Free energy of a lattice gas with plaquette interactions

Each site of the infinite square lattice is empty (0) or occupied (1). Every 2×2 block has Boltzmann weight 1 with no particle; 2 with just an adjacent pair or three particles; and is otherwise forbidden. Bound κ = lim Z^(1/N), where Z sums these weights on a rectangle of N sites with free boundaries. The free energy per site is −kT ln κ.

Bounds are rounded outwards (lower ones down, upper ones up), and the gaps between them come from the printed numbers.

Let λₙ and μₙ be the growth factors of Z per row on an open strip and on a cylinder, with rows of n sites. Building Z column by column instead uses a matrix S that is symmetric, because the weights are mirror symmetric. Rayleigh's principle for S, with half of a strip as trial vector, gives κ^(n−m) ≥ λₙ/λₘ for odd m < n, and tr Sⁿ gives κⁿ ≤ μₙ for even n (Calkin–Wilf).

Each growth factor is the top eigenvalue of a transfer matrix T. Rows equivalent under spatial symmetry form one class. Entry (i, j) sums the weights of all rows of class j that can follow one of class i. Rows that are forbidden, or that nothing can follow, are left out.

Strip of 1, on 0, 1: T = [1 1; 1 1], so λ₁ = 2.
Strip of 2, on 00, 01, 11: T = [1 0 2; 0 2 2; 2 4 0] has the characteristic factor x³ − 3x² − 10x + 16, so λ₂ ≈ 4.4406.
Cylinder of 2, joined both ways round, on 00, 01, 11: T = [1 0 4; 0 4 4; 4 8 0] has the characteristic factor x³ − 5x² − 44x + 96, so μ₂ ≈ 8.7692.
Strip of 3, on 000, 001, 010, 011, 101, 111: T = [1 0 0 0 0 4; 0 2 0 0 0 4; 0 0 4 8 0 4; 0 0 4 4 0 0; 0 0 0 0 4 4; 4 8 4 0 4 0] maps (11, 12, 34, 18, 15, 29) to (127, 140, 396, 208, 176, 336), so 127/11 ≤ λ₃ ≤ 176/15. Numerically, λ₃ ≈ 11.618.
Cylinder of 3, on 000, 001, 111: T = [1 0 8; 0 4 8; 8 24 0] has the characteristic factor x³ − 5x² − 252x + 448, so μ₃ ≈ 17.765.
Strip of 4, on 0000, 0001, 0010, 0011, 0101, 0111, 1001, 1011, 1111: T = [1 0 0 0 0 0 0 0 8; 0 2 0 0 0 0 0 0 8; 0 0 4 4 0 8 0 0 8; 0 0 4 0 0 8 0 0 0; 0 0 0 0 8 8 0 8 8; 0 0 8 8 8 0 0 8 0; 0 0 0 0 0 0 4 0 8; 0 0 0 0 8 8 0 0 0; 8 16 16 0 16 0 8 0 0] maps (7, 7, 12, 5, 17, 12, 8, 8, 24) to (199, 206, 356, 144, 488, 336, 224, 232, 696), so 336/12 ≤ λ₄ ≤ 356/12. Numerically, λ₄ ≈ 28.855.
Cylinder of 4, on 0000, 0001, 0101, 0111, 1111: T = [1 0 0 0 16; 0 4 0 0 16; 0 0 16 32 16; 0 0 16 16 0; 16 64 32 0 0] maps (12, 13, 29, 13, 38) to (620, 660, 1488, 672, 1952), so 660/13 ≤ μ₄ ≤ 672/13. Numerically, μ₄ ≈ 51.318.
Cylinder of 6, on 000000, 000001, 000101, 000111, 001001, 001111, 010101, 010111, 011111, 111111: T = [1 0 0 0 0 0 0 0 0 64; 0 4 0 0 0 0 0 0 0 64; 0 0 16 16 0 0 0 0 64 64; 0 0 16 0 0 0 0 0 64 0; 0 0 0 0 16 64 0 0 0 64; 0 0 0 0 32 64 0 0 0 0; 0 0 0 0 0 0 64 192 192 64; 0 0 0 0 0 0 64 128 64 0; 0 0 64 64 0 0 64 64 0 0; 64 384 384 0 192 0 128 0 0 0] maps (15, 15, 20, 5, 16, 2, 51, 23, 20, 75) to (4815, 4860, 6480, 1600, 5184, 640, 16320, 7488, 6336, 24000), so 6336/20 ≤ μ₆ ≤ 7488/23. Numerically, μ₆ ≈ 321.35.

Each eigenvalue lies between a Rayleigh quotient and the largest ratio (Tv)ᵢ/vᵢ of a positive vector (Collatz–Wielandt), and what follows uses those enclosures unrounded, or the exact values. The table skips some odd n, takes the best m, and gives the least gap so far in ln κ over the estimated entropy, Δ ≈ 0.26 per site.
n | m | κ ≥ | κ ≤ | gap/Δ | time
2 | 1 | 2.2202 | 2.9613 | 111% | <0.01 s
3 | 1 | 2.4101 | – | 79% | <0.01 s
4 | 3 | 2.4837 | 2.6766 | 29% | <0.01 s
5 | 3 | 2.5627 | – | 17% | <0.01 s
6 | 3 | 2.5383 | 2.6172 | 8.1% | <0.01 s
8 | 3 | 2.5514 | 2.5973 | 5.2% | <0.01 s
10 | 3 | 2.5575 | 2.5887 | 3.9% | 0.01 s
12 | 3 | 2.5611 | 2.5841 | 3.2% | 0.04 s
14 | 5 | 2.5637 | 2.5815 | 2.7% | 0.2 s
15 | 13 | 2.5739 | – | 1.1% | 0.2 s
16 | 5 | 2.5656 | 2.5798 | 0.88% | 0.8 s

Parity matters here: λ₃/λ₂ = 2.616 exceeds κ.

Altogether 2.5739 ≤ κ ≤ 2.5798, so 0.9454 ≤ ln κ ≤ 0.9478. With all weights raised to the powers 1 ∓ 0.2, μ₁₆ gives κ ≤ 2.2470 and κ ≤ 2.9623. As ln κ is convex in that power, chords to κ ≥ 2.5739 bound its slope, the mean log weight per site: 0.679 ≤ ⟨ln w⟩ ≤ 0.703. So the entropy has 0.242 ≤ ln κ − ⟨ln w⟩ ≤ 0.269.